Frustrating spins 1 and 7/2 on a singly bridged pair of triangles

Sites 1, 3, 4, 6 have spin s = 7/2; sites 2, 5 have spin s = 1. H = Σ J Sᵢ·Sⱼ over 7 bonds:
J = 2 on 1–2, 3–4, 4–5, 5–6
J = 1 on 1–3
J = x on 2–3, 4–6
As x rises from 0, bound the first point x* at which the ground state's total spin changes.

Bounds are rounded outwards (lower ones down, upper ones up), and the intercepts and slopes of the states' lines are rounded up. Percentages come from the printed bounds.

Write H = A + xB. For x ≤ 0, Lieb–Mattis applies to the sublattices {1,4,6} and {2,3,5}, of spins 3×7/2 = 21/2 and 2×1 + 7/2 = 11/2, so S = 5. Let E be the lowest energy with S = 5, and F that of the other 16 sectors. Certified diagonalization (0.3 s) gives, at x = 0:
S | multiplets | energy ≥ | slope ⟨B⟩ ≤
1 | 171 | −59.257 | −1.822
2 | 261 | −61.144 | 1.920
3 | 324 | −62.940 | 5.850
4 | 360 | −64.671 | 9.934
5 | 369 | −66.345 | 14.135
6 | 351 | −61.650 | 13.438
7 | 310 | −55.751 | 13.007
8 | 254 | −48.616 | 12.763
The 9 sectors left out have energy ≥ −56.928.

Split B into solvable pieces:
  S₂·S₃ ≥ −1×(7/2 + 1) = −4.5
  S₄·S₆ ≥ −(7/2)×(7/2 + 1) = −15.75
So B ≥ −4.5 − 15.75 = −20.25. By Weyl, F ≥ −64.671 − 20.25x while E's state at x = 0 gives E ≤ −66.344 + 14.135x, so x* ≥ 1.673/34.385 ≥ 0.0486.

E and F are concave, so they lie above their chords and below their states' lines ⟨A⟩ + x⟨B⟩. The spin holds while one of E's lines is under F's chords, and has changed once one of F's lines is under E's chords. A coarse scan first finds the spin changed at x = 0.5, so start there.
x = 0.5: E ≥ −59.891 with line −65.217 + 10.655x, and F ≥ −61.613 (S = 2) with line −59.929 − 3.366x.
  −66.344 + 14.135x minus F's chord is −1.673 at 0 and 2.3365 at 0.5, so x* ≥ 0.5×1.673/4.0095 ≥ 0.20.
  −59.929 − 3.366x minus E's chord is 6.416 at 0 and −1.721 at 0.5, so x* ≤ 0.5×6.416/8.137 ≤ 0.40.
x = 0.3: E ≥ −62.269 with line −66.116 + 12.828x, and F ≥ −62.139 (S = 4) with line −64.188 + 6.834x.
  [0, 0.3] is safe: at worst, at 0.3, −62.267 < −62.139.
  −66.116 + 12.828x minus F's chord is −0.1286 at 0.3 and 1.911 at 0.5, so x* ≥ 0.3 + 0.2×0.1286/2.0396 ≥ 0.312.
  −64.188 + 6.834x minus E's chord is 0.1312 at 0.3 and −0.88 at 0.5, so x* ≤ 0.3 + 0.2×0.1312/1.0112 ≤ 0.326.
x = 0.33: E ≥ −61.8866 with line −66.0457 + 12.6035x, and F ≥ −61.9388 (S = 4) with line −64.0782 + 6.4833x.
  −66.0457 + 12.6035x minus F's chord is −0.12565 at 0.3 and 0.052255 at 0.33, so x* ≥ 0.3 + 0.03×0.12565/0.177905 ≥ 0.3211.
  −64.0782 + 6.4833x minus E's chord is 0.13579 at 0.3 and −0.052111 at 0.33, so x* ≤ 0.3 + 0.03×0.13579/0.187901 ≤ 0.3217.

So 0.3211 ≤ x* ≤ 0.3217. The width is 0.19% of the lower end, and Weyl's bound reached 15% of that end. To first order in x, S = 4 would cross at (−64.671 + 66.345)/(14.135 − 9.934) ≈ 0.398. Classical spins start to cant near 0.286. Further diagonalization finds a ground state with S = 4 at x = 0.323; S = 2 at x = 0.5; S = 1 at x = 1, 1.5, 2 and 3; S = 2 at x = 5 and 10.